Temple and Lehmann bounds for a sum of two powers in the s wave

In the continuum in three dimensions, H = −∇² + V(r) (ħ = 1, mass ½), with V(r) = r^(3/2) + r. Bound the lowest level E with ℓ = 0, using N-term polynomials in r times r e^(−1.25r) or in r² times r e^(−0.5r²) as reduced radial functions. Errors are relative to the kinetic energy.

Bounds are rounded outwards (lower ones down, upper ones up), and Temple's parameter ρ is rounded down. Errors and the gap come from the printed numbers.

Temple's bound, E ≥ ⟨H⟩ − σ²/(ρ − ⟨H⟩) with σ² = ⟨H²⟩ − ⟨H⟩², follows from (H − E)(H − ρ) ≥ 0. It needs a ρ above ⟨H⟩ and no higher than the rest of this sector's spectrum. Interval arithmetic shows V ≥ 15.0999 − 0.002619/sinh²(0.3r) − 14.4936 sech²(0.3r). That Pöschl–Teller potential, a constant plus α²s(s − 1)/sinh²(αr) − α²b(b + 1) sech²(αr) with α = 0.3, s = 0.97 and b = 12.2, adds −α²(b − s − 2n)² to that constant for n nodes. It therefore has its second level at 15.0999 − (0.3·9.23)² ≈ 7.433, so take ρ = 7.4. For reference, node counting gives 3.9010744 < E < 3.9010745, with a kinetic energy near 1.51. The tables give the N-term Ritz upper bound, that state's variance and Temple bound, and Lehmann's lower bound. Brackets give errors from the middle of the node count's interval.

For u = r e^(−1.25r), Hu/u = 2.5/r − 1.5625 + r + r^(3/2). ⟨1/r⟩ = 5/4 = 1.25, ⟨r⟩ = 6/5 = 1.2 and ⟨r^(3/2)⟩ = 21√10 √π/80 ≈ 1.47131, so ⟨H⟩ ≈ 4.23381. The square is 6.25/r² − 7.8125/r + 7.44140625 + 5√r − 3.125r − 3.125r^(3/2) + r² + 2r^(5/2) + r³, so ⟨H²⟩ ≈ 19.53125 − 9.76563 + 7.44141 + 5.25468 − 3.75000 − 4.59784 + 1.92000 + 5.29672 + 3.84000 ≈ 25.1706 and σ² ≈ 7.245. Temple subtracts 7.245/3.166 ≈ 2.288.
With u normalized and ru added, the matrices of 1, H and H² are S ≈ [[1, 1.2], [1.2, 1.92]], H ≈ [[4.23381, 5.19336], [5.19336, 10.6664]] and G ≈ [[25.1706, 21.4828], [21.4828, 74.7964]]. From the unrounded entries, Ritz's equation is λ² − 13.1901λ + 37.8927 ≈ 0. Lehmann's bound, the best Temple bound in the span, is the root below ρ of det(G − ρH − λ(H − ρS)), here λ² − 37.8719λ + 110.083 ≈ 0.
N | Ritz | its σ² | its Temple bound | Lehmann
1 | 4.24 (22%) | 7.25 | 1.94 (130%) | 1.94 (130%)
2 | 4.23 (22%) | 8.28 | 1.61 (152%) | 3.17 (48%)
3 | 4.005 (6.9%) | 1.41 | 3.58 (21%) | 3.819 (5.4%)
4 | 3.916 (0.99%) | 0.544 | 3.75 (10%) | 3.861 (2.7%)
6 | 3.9082 (0.47%) | 0.381 | 3.79 (7.4%) | 3.889 (0.80%)
8 | 3.90138 (0.020%) | 0.0263 | 3.8938 (0.48%) | 3.8993 (0.12%)
At N = 8 (80 ms), the Ritz state's innermost 1% of probability carries 69% of σ², and its outermost 1% carries 19%.

For u = r e^(−0.5r²), Hu/u = 3 + r + r^(3/2) − r². ⟨r⟩ = 2/√π ≈ 1.128379, ⟨r^(3/2)⟩ ≈ 1.278457 and ⟨r²⟩ = 3/2 = 1.5, so ⟨H⟩ ≈ 3.906836. The square is 9 + 6r + 6r^(3/2) − 5r² + 2r^(5/2) − r³ − 2r^(7/2) + r⁴, so ⟨H²⟩ ≈ 9.00000 + 6.77028 + 7.67074 − 7.50000 + 3.62968 − 2.25676 − 5.75306 + 3.75000 ≈ 15.31088 and σ² ≈ 0.04751. Temple subtracts 0.04751/3.493 ≈ 0.01360.
Adding r²u gives S ≈ [[1, 1.5], [1.5, 3.75]], H ≈ [[3.90684, 5.88329], [5.88329, 20.244]] and G ≈ [[15.3109, 23.2808], [23.2808, 122.14]]. From the unrounded entries, Ritz's equation is λ² − 11.49651λ + 29.65127 ≈ 0. Lehmann's is λ² − 12.68578λ + 34.23440 ≈ 0.
N | Ritz | its σ² | its Temple bound | Lehmann
1 | 3.9069 (0.39%) | 0.04751 | 3.8932 (0.52%) | 3.8932 (0.52%)
2 | 3.90675 (0.38%) | 0.0467 | 3.8933 (0.51%) | 3.8938 (0.48%)
3 | 3.90169 (0.041%) | 0.00907 | 3.8990 (0.14%) | 3.8994 (0.11%)
4 | 3.90134 (0.018%) | 0.00495 | 3.8999 (0.078%) | 3.8999 (0.078%)
6 | 3.901124 (0.0033%) | 0.00144 | 3.90071 (0.024%) | 3.90071 (0.024%)
8 | 3.901090 (0.0010%) | 0.000615 | 3.90091 (0.011%) | 3.90091 (0.011%)
At N = 8 (70 ms), the Ritz state's innermost 1% of probability carries 37% of σ², and its outermost 1% carries 10%. The node count's ρ = 7.52 would take Lehmann's bound to 3.90092 (0.010%).

With ρ = 7.4, the tables give at best 3.90091 ≤ E ≤ 3.901090, a gap of 0.012%.